Critical couplings of the finite-range well (1 − √r)/r^(3/2), from Birman–Schwinger traces

In the continuum in three dimensions, H = −∇² − g v(r) (ħ = 1, mass ½), with v(r) = (1 − √r)/r^(3/2) for r < 1 and v = 0 beyond. Bound states with ℓ = 0 appear at couplings g₁ < g₂ < …. Bound the first two from the sums Tₙ = Σⱼ gⱼ⁻ⁿ, then repeat for ℓ = 1 and for ℓ = 2.

Bounds are rounded outwards (lower ones down, upper ones up). Percentages come from the printed numbers.

At zero energy the radial function is f, with f″ + 2f′/r = −g v f and f(0) = 1. It joins 1/r at r = 1 when the Jost function D(g) = f(1) + f′(1) vanishes. In f = Σ(−g)ⁿfₙ, with f₀ = 1, the step from v fₙ to fₙ₊₁ turns r^p into r^(p+2)/((p + 2)(p + 3)). With D = Σ(−g)ⁿdₙ, so that dₙ₊₁ = ∫₀¹ r v fₙ dr:

v f₀ = 1/r^(3/2) − 1/r
f₁ = 4√r/3 − r/2
d₁ = 2 − 1 = 1
v f₁ = 4/(3r) − 11/(6√r) + 1/2
f₂ = 2r/3 − 22r^(3/2)/45 + r²/12
d₂ = 4/3 − 11/9 + 1/4 = 13/36 ≈ 0.3611111
v f₂ = 2/(3√r) − 52/45 + 103√r/180 − r/12
f₃ = 8r^(3/2)/45 − 26r²/135 + 103r^(5/2)/1575 − r³/144
d₃ = 4/9 − 26/45 + 103/450 − 1/36 = 61/900 ≈ 0.06777778
v f₃ = 8/45 − 10√r/27 + 1219r/4725 − 1823r^(3/2)/25200 + r²/144
f₄ = 4r²/135 − 8r^(5/2)/189 + 1219r³/56700 − 1823r^(7/2)/396900 + r⁴/2880
d₄ = 4/45 − 4/27 + 1219/14175 − 1823/88200 + 1/576 = 49561/6350400 ≈ 0.007804390
d₅ = 34729/57153600, d₆ ≈ 0.00003412243

Decimals are shown rounded, and later steps use unrounded values. D is the determinant Π(1 − g/gⱼ) of a positive kernel, so T₁ = d₁, T₂ = d₁T₁ − 2d₂, and so on by Newton's identities:

T₂ = 1 − 13/18 = 5/18 ≈ 0.2777778
T₃ = 5/18 − 13/36 + 61/300 = 3/25 = 0.12
T₄ = 3/25 − 65/648 + 61/900 − 49561/1587600 = 17861/317520 ≈ 0.05625157
T₅ ≈ 0.02697923, T₆ ≈ 0.01303452

Positivity means Tₙ^(−1/n) < g₁ < Tₙ₋₁/Tₙ. By Bonferroni's inequalities, the first zero of D cut off at order n is a lower bound for odd n and an upper one for even n. A validated node count gives 2.062040 < g₁ < 2.062041, and brackets give each printed bound's relative error, from the middle of that interval.

n | Tₙ^(−1/n) | Tₙ₋₁/Tₙ | zero at order n
1 | 1.00 (52%) | none | 1.00 (52%)
2 | 1.89 (8.3%) | 3.60 (75%) | none
3 | 2.027 (1.7%) | 2.32 (13%) | 1.72 (17%)
4 | 2.0533 (0.42%) | 2.134 (3.5%) | none
5 | 2.0596 (0.12%) | 2.085 (1.1%) | 2.046 (0.78%)
6 | 2.06134 (0.034%) | 2.0699 (0.38%) | 2.0635 (0.071%)

Four traces also define a 2×2 Ritz problem, (T₁ − gT₂)(T₃ − gT₄) = (T₂ − gT₃)², or g² − 18.70209g + 34.95854 = 0. Its roots G₁ ≈ 2.1065 and G₂ ≈ 16.596 give g₁ ≤ 2.107, 1.6 times closer than T₃/T₄, and g₂ ≤ 16.6. Taking G₂⁻⁴ ≈ 0.0000132 out of T₄ raises that trace's bound from 2.05336 to g₁ ≥ 2.05348, which removes 1.4% of its error. Taking G₁⁻² ≈ 0.22536 out of T₂ gives g₂ ≥ 4.36, which is 25% below the node count's g₂ ≈ 5.8142.

For ℓ = 1, the divisor is (p + 2)(p + 5) and D = f(1) + f′(1)/3:
v f₀ = 1/r^(3/2) − 1/r
f₁ = 4√r/7 − r/4
d₁ = 2/3 − 1/3 = 1/3 ≈ 0.3333333
v f₁ = 4/(7r) − 23/(28√r) + 1/4
f₂ = r/7 − 23r^(3/2)/189 + r²/40
d₂ = 4/21 − 23/126 + 1/24 = 25/504 ≈ 0.04960317
v f₂ = 1/(7√r) − 50/189 + 1109√r/7560 − r/40
f₃ = 4r^(3/2)/189 − 5r²/189 + 1109r^(5/2)/103950 − r³/720
d₃ = 2/63 − 25/567 + 1109/56700 − 1/360 = 503/113400 ≈ 0.004435626
v f₃ = 4/189 − √r/21 + 3859r/103950 − 10027r^(3/2)/831600 + r²/720
f₄ = 2r²/945 − 4r^(5/2)/1155 + 3859r³/1871100 − 10027r^(7/2)/18918900 + r⁴/20160
d₄ = 2/567 − 2/315 + 3859/935550 − 10027/8731800 + 1/8640 = 56663/209563200 ≈ 0.0002703862
T₂ = 1/9 − 25/252 = 1/84 ≈ 0.01190476
T₃ = 1/252 − 25/1512 + 503/37800 = 1/1350 ≈ 0.0007407407
T₄ = 1/4050 − 25/42336 + 503/340200 − 56663/52390800 = 373/6985440 ≈ 0.00005339678
Then g² − (1976100/19139)g + 23146200/19139 = 0, so 11.69 ≤ g₁ ≤ 13.5 and, from T₃, 14.4 ≤ g₂ ≤ 89.8.

For ℓ = 2, the divisor is (p + 2)(p + 7) and D = f(1) + f′(1)/5:
v f₀ = 1/r^(3/2) − 1/r
f₁ = 4√r/11 − r/6
d₁ = 2/5 − 1/5 = 1/5 = 0.2
v f₁ = 4/(11r) − 35/(66√r) + 1/6
f₂ = 2r/33 − 70r^(3/2)/1287 + r²/84
d₂ = 4/55 − 7/99 + 1/60 = 37/1980 ≈ 0.01868687
v f₂ = 2/(33√r) − 148/1287 + 2389√r/36036 − r/84
f₃ = 8r^(3/2)/1287 − 74r²/9009 + 2389r^(5/2)/675675 − r³/2016
d₃ = 4/495 − 74/6435 + 2389/450450 − 1/1260 = 983/900900 ≈ 0.001091131
d₄ = 408017/9081072000
T₂ = 1/25 − 37/990 = 13/4950 ≈ 0.002626263
T₃ = 13/24750 − 37/9900 + 983/300300 = 23/375375 ≈ 0.00006127206
T₄ = 23/1876875 − 481/9801000 + 983/4504500 − 408017/2270268000 ≈ 1.682052×10⁻⁶
Then g² − 264.5989g + 8077.190 = 0, so 27.7 ≤ g₁ ≤ 35.3 and, from T₄, 31.3 ≤ g₂ ≤ 230.

In these two cases node counts give g₁ ≈ 12.178 and 30.225, and g₂ ≈ 20.061 and 42.173, so g₂/g₁ goes from 2.82 to 1.65 and 1.40. Bargmann's 1/T₁ now falls short of g₁ by 75% and 83%, and T₂^(−1/2) by 25% and 35%. Since 16.6 < 27.7, the second ℓ = 0 level binds before the first ℓ = 2 level.